At which order in the interaction does each density-matrix bound fail? H₂CCHPCH₂ with C1–H2 at 1.8 Å, (8e, 8o)

The model geometry is planar Cs, with these bond lengths in Å: C1–C2 1.33; C2–P 1.81; C3–P 1.67; C1–H1 1.08; C1–H2 1.08; C2–H3 1.08; C3–H4 1.08; C3–H5 1.08. Angles: P–C2–C1 122°, C3–P–C2 100°, H3–C2–C1 121°, H1–C1–C2 121°, H2–C1–C2 122°, H4–C3–P 120°, H5–C3–P 124°. Dihedrals: C3–P–C2–C1 180°, P–C2–C1–H1 0°, H4–C3–P–C2 180°. From there C1–H2 is set to 1.8 Å, the pieces moving rigidly. H is the Coulomb Hamiltonian of 8 electrons in the 8 active orbitals of a ¹A′ CASSCF/6-31G solution, with 15 inner orbitals (14 a′, 1 a″) kept full. The orbitals listed are the canonical Hartree–Fock orbitals of this H. This finite model is defined by its integrals in double precision, and its lower bounds say nothing about the continuum.

Orbitals (Cs labels; main atomic weights):
1 (a′): σ(C2–H3); C2 2p 41%, H3 1s 41%
2 (a′): σ(C1–H2); H2 1s 50%, C1 2p 37%
3 (a″): π(C–C, C–P); C2 2p 40%, C1 2p 27%, P 3p 23%
4 (a″): π(C3–P); C3 2p 40%, P 3p 28%, C1 2p 21%
5 (a″): π*(C3–P); C3 2p 47%, P 3p 38%
6 (a′): σ*(C1–H2); H2 1s 50%, C1 2p 35%
7 (a″): π*(C1–C2, C2–P); C2 2p 46%, C1 2p 39%
8 (a′): σ*(C2–H3); H3 1s 54%, C2 2p 26%

The determinant Φ with occupations |22220000⟩ lies at −456.9584 hartree. E is H's lowest singlet eigenvalue, in millihartree (mEh) from there, and −E will be called the correlation energy. Now let F be Φ's Fock operator and H(λ) = F + λ(H − F), with integrals again in double precision. E(λ) is its lowest singlet eigenvalue minus ⟨Φ|H(λ)|Φ⟩. How do the lower bounds on E(λ)/λ² depend on λ?

Energy bounds are rounded outwards (lower ones down, upper ones up). The gaps and percentages that follow come from the printed numbers.

⟨H⟩ is linear in the one- and two-electron density matrices (the moments), so its minimum under conditions that every state obeys is a lower bound, here certified in interval arithmetic. The minimizing moments are called the optimum. With annihilators a, occupations n = a†a and their total N, ⟨B†B⟩ ≥ 0 for any linear combination B of monomials aa (D), a†a† (Q) or a†a (G). For aaa (T1) or a†aa (T2), the three-electron terms cancel in ⟨B†B + BB†⟩ ≥ 0. The moments are spin-invariant, and obey the sum rules ⟨X(N − 8)⟩ = ⟨XS_z⟩ = 0 for X = 1 or a†a.

The orbital energies are −676, −437, −433, −332, 93, 164, 246, 716 mEh. As λ → 0, E/λ² tends to the MP2 energy. In it, moving electrons i,j → a,b gives −c(x² + y² − xy)/Δ, with the repulsion integrals x = (i,a|j,b) and y = (i,b|j,a), the rise Δ in orbital energies, and c = 1, 2 or 4 orderings of the indices. The largest terms are:
2,2 → 6,6: (2,6|2,6) = 164, so −164²/1202 = −22.4
4,4 → 5,5: (4,5|4,5) = 94, so −94²/850 = −10.4
1,1 → 8,8: (1,8|1,8) = 160, so −160²/2784 = −9.2
3,4 → 5,7: (3,5|4,7) = −42 and (3,7|4,5) = −35, so −4×(42² + 35² − 42×35)/1104 = −5.5
3,3 → 7,7: (3,7|3,7) = 86, so −86²/1358 = −5.4
3,4 → 7,7: (3,7|4,7) = 48, so −2×48²/1257 = −3.7
4,4 → 7,7: (4,7|4,7) = 52, so −52²/1156 = −2.3
From unrounded integrals, all terms add up to −75.52 (uncertified).

Bounds on E/λ², from above by the numerically exact full-CI state Ψ, with each gap as a share of that correlation energy. Pauli caps each spin orbital at one electron, and – was not solved. At λ = 2, the lowest state is no longer one that resembles Φ.
λ | weight of Φ | upper | D+Pauli | DQ | DG | DQG | DQG+T1 | DQG+T1+T2
1/32 | 0.99994 | −76.542 | −60059 (78365%) | −265.7 (247%) | −82.74 (8.1%) | −81.00 (5.8%) | −77.164 (0.81%) | –
1/16 | 0.99975 | −77.590 | −30210 (38835%) | −264.1 (240%) | −83.88 (8.1%) | −82.11 (5.8%) | −78.210 (0.80%) | –
1/8 | 0.9989 | −79.7793 | −15268 (19038%) | −261.7 (228%) | −86.27 (8.1%) | −84.45 (5.9%) | −80.399 (0.78%) | −79.7802 (0.0011%)
1/4 | 0.9952 | −84.5655 | −7775 (9094%) | −259.4 (207%) | −91.53 (8.2%) | −89.57 (5.9%) | −85.220 (0.77%) | −84.5705 (0.0059%)
1/2 | 0.9749 | −96.1831 | −4019 (4078%) | −261.7 (172%) | −104.38 (8.5%) | −102.05 (6.1%) | −97.083 (0.94%) | −96.2191 (0.037%)
1 | 0.814 | −133.012 | −2165 (1528%) | −808 (507%) | −144.97 (9.0%) | −141.81 (6.6%) | −135.11 (1.6%) | −133.353 (0.26%)
2 | 0.001 | −290.761 | −1459 (402%) | −1122 (286%) | −299.85 (3.1%) | −297.79 (2.4%) | −291.756 (0.34%) | −291.116 (0.12%)
−1/2 | 0.9898 | −62.3354 | −6118 (9715%) | −357 (473%) | −67.51 (8.3%) | −66.21 (6.2%) | −63.239 (1.4%) | −62.3451 (0.016%)
−1 | 0.971 | −53.1623 | −3729 (6914%) | −1647 (2998%) | −58.17 (9.4%) | −57.03 (7.3%) | −54.557 (2.6%) | −53.2103 (0.090%)
seconds at λ = 1 | – | – | 0.09 | 0.1 | 0.2 | 0.2 | 0.5 | 3.9

If a gap in E goes as λᵖ, then doubling λ multiplies the gap in E/λ² by 2ᵖ⁻².
conditions | λ | p
D+Pauli | 1/32 to 1/16 | 2 + log₂(30132.41/59982.458) = 1.0
DQ | 1/32 to 1/16 | 2 + log₂(186.51/189.158) = 2.0
DG | 1/32 to 1/16 | 2 + log₂(6.29/6.198) = 2.0
DQG | 1/32 to 1/16 | 2 + log₂(4.52/4.458) = 2.0
DQG+T1 | 1/32 to 1/16 | 2 + log₂(0.620/0.622) = 2.0
DQG+T1+T2 | 1/4 to 1/2 | 2 + log₂(0.0360/0.0050) = 4.8
To judge by these couplings: D+Pauli fails already at first order; DQ, DG, DQG and DQG+T1 get the second-order (MP2) term wrong; DQG+T1+T2 has an error that falls much faster than λ².

An eigenvalue is the least value of a condition's mean square over B with coefficients of norm 1. These are uncertified, like the moments below (– if above −10⁻⁵).
λ | 1/8 | 1/4 | 1/2 | 1 | 2 | −1/2 | −1
G at the DQ optimum | −0.013 | −0.052 | −0.19 | −2.3 | −3.0 | −0.26 | −3.0
T1 at the DQG optimum | −0.00007 | −0.00032 | −0.0016 | −0.013 | −0.27 | −0.00088 | −0.0030
T2 at the DQG optimum | −0.00012 | −0.00053 | −0.0025 | −0.021 | −0.34 | −0.0017 | −0.0069

At λ = 1/4, the DQ optimum violates G, for example on orbital 6 [σ*(C1–H2)]. For B = a†₆↑a₆↓, B†B = (1−n₆↑)n₆↓ = n₆↓ − n₆↑n₆↓ has the rounded mean 0.000 in Ψ, but −0.003 in that optimum.

At λ = 1/4, the DQG optimum violates T1, for example on orbitals 3 [π(C–C, C–P)], 4 [π(C3–P)], 5 [π*(C3–P)] and 7 [π*(C1–C2, C2–P)]. Take B₁ = a₅↑a₃↓a₃↑, B₂ = a₅↑a₄↑a₃↓ and B₃ = a₇↑a₄↑a₃↓ (braces are anticommutators).
rounded mean of | Ψ | DQG
{B₁†, B₁} = n₃↑n₃↓n₅↑ + (1−n₃↑)(1−n₃↓)(1−n₅↑) = 1 − n₃↑ − n₃↓ − n₅↑ + n₃↑n₃↓ + n₃↑n₅↑ + n₃↓n₅↑ | 0.00141 | 0.00146
{B₂†, B₂} = n₃↓n₄↑n₅↑ + (1−n₃↓)(1−n₄↑)(1−n₅↑) | 0.00049 | 0.00029
{B₃†, B₃} = n₃↓n₄↑n₇↑ + (1−n₃↓)(1−n₄↑)(1−n₇↑) | 0.00048 | 0.00018
{B₁†, B₂} = −[n₃↓n₅↑ − (1−n₃↓)(1−n₅↑)]a†₃↑a₄↑ = (1 − n₃↓ − n₅↑)a†₃↑a₄↑ | −0.00057 | −0.00039
{B₁†, B₃} = −[n₃↓ + (1−n₃↓)]a†₃↑a†₅↑a₇↑a₄↑ = −a†₃↑a†₅↑a₇↑a₄↑ | −0.00042 | −0.00046
{B₂†, B₃} = [n₃↓n₄↑ − (1−n₃↓)(1−n₄↑)]a†₅↑a₇↑ = −(1 − n₃↓ − n₄↑)a†₅↑a₇↑ | −0.00008 | −0.00012
For B = B₁ + B₂ + 2B₃, the last column gives ⟨B†B + BB†⟩ = 0.00146 + 0.00029 + 4×0.00018 − 2×0.00039 − 4×0.00046 − 4×0.00012 = −0.00063, against 0.00068 in Ψ.

At λ = 2, the DQ optimum violates G, for example on orbitals 2 [σ(C1–H2)], 6 [σ*(C1–H2)] and 8 [σ*(C2–H3)]. Take B₁ = a†₆↑a₈↓ and B₂ = a†₂↑a₈↓.
rounded mean of | Ψ | DQ
B₁†B₁ = (1−n₆↑)n₈↓ = n₈↓ − n₆↑n₈↓ | 0.062 | 0.041
B₂†B₂ = (1−n₂↑)n₈↓ = n₈↓ − n₂↑n₈↓ | 0.067 | −0.079
B₁†B₂ = −n₈↓a†₂↑a₆↑ | 0.005 | 0.516
The last column's −0.079 for B₂ is already impossible, and the cross term makes it worse. For B = B₁ − B₂, ⟨B†B⟩ = 0.041 − 0.079 − 2×0.516 = −1.070, against 0.119 in Ψ.

At λ = 2, the DQG optimum violates T1, for example on orbitals 2 [σ(C1–H2)], 3 [π(C–C, C–P)], 4 [π(C3–P)] and 6 [σ*(C1–H2)]. Take B₁ = a₆↑a₄↓a₂↑ and B₂ = a₆↓a₆↑a₃↑.
rounded mean of | Ψ | DQG
{B₁†, B₁} = n₂↑n₄↓n₆↑ + (1−n₂↑)(1−n₄↓)(1−n₆↑) = 1 − n₂↑ − n₄↓ − n₆↑ + n₂↑n₄↓ + n₂↑n₆↑ + n₄↓n₆↑ | 0.331 | 0.511
{B₂†, B₂} = n₃↑n₆↑n₆↓ + (1−n₃↑)(1−n₆↑)(1−n₆↓) | 0.167 | 0.017
{B₁†, B₂} = −[n₆↑ + (1−n₆↑)]a†₂↑a†₄↓a₆↓a₃↑ = −a†₂↑a†₄↓a₆↓a₃↑ | 0.166 | 0.182
In the last column the cross term's size exceeds the Cauchy–Schwarz limit √(0.511×0.017) = 0.093. For B = B₁ − 2B₂, ⟨B†B + BB†⟩ = 0.511 + 4×0.017 − 4×0.182 = −0.149, against 0.335 in Ψ.

At λ = −1, the DG optimum violates Q, for example on orbitals 2 [σ(C1–H2)], 4 [π(C3–P)], 5 [π*(C3–P)] and 6 [σ*(C1–H2)]. Take B₁ = a†₅↑a†₅↓, B₂ = a†₆↑a†₆↓, B₃ = a†₂↑a†₂↓ and B₄ = a†₄↑a†₄↓.
rounded mean of | Ψ | DG
B₁†B₁ = (1−n₅↑)(1−n₅↓) = 1 − n₅↑ − n₅↓ + n₅↑n₅↓ | 0.9888 | 0.9889
B₂†B₂ = (1−n₆↑)(1−n₆↓) = 1 − n₆↑ − n₆↓ + n₆↑n₆↓ | 0.9878 | 0.9867
B₃†B₃ = (1−n₂↑)(1−n₂↓) = 1 − n₂↑ − n₂↓ + n₂↑n₂↓ | 0.0084 | 0.0095
B₄†B₄ = (1−n₄↑)(1−n₄↓) = 1 − n₄↑ − n₄↓ + n₄↑n₄↓ | 0.0065 | 0.0076
B₁†B₂ = a₅↓a₅↑a†₆↑a†₆↓ = a†₆↑a†₆↓a₅↓a₅↑ | 0.0007 | 0.0022
B₁†B₃ = a₅↓a₅↑a†₂↑a†₂↓ = a†₂↑a†₂↓a₅↓a₅↑ | 0.0033 | 0.0148
B₁†B₄ = a₅↓a₅↑a†₄↑a†₄↓ = a†₄↑a†₄↓a₅↓a₅↑ | 0.0722 | 0.0786
B₂†B₃ = a₆↓a₆↑a†₂↑a†₂↓ = a†₂↑a†₂↓a₆↓a₆↑ | 0.0902 | 0.0933
B₂†B₄ = a₆↓a₆↑a†₄↑a†₄↓ = a†₄↑a†₄↓a₆↓a₆↑ | 0.0047 | 0.0099
B₃†B₄ = a₂↓a₂↑a†₄↑a†₄↓ = a†₄↑a†₄↓a₂↓a₂↑ | 0.0009 | −0.0018
For B = B₁ + B₂ − 8B₃ − 7B₄, the last column gives ⟨B†B⟩ = 0.9889 + 0.9867 + 64×0.0095 + 49×0.0076 + 2×0.0022 − 16×0.0148 − 14×0.0786 − 16×0.0933 − 14×0.0099 − 112×0.0018 = −0.2098, against 0.3623 in Ψ.

The DQ gap is 56 times the DG gap with repulsion (λ = 1), and 318 times it with attraction (λ = −1).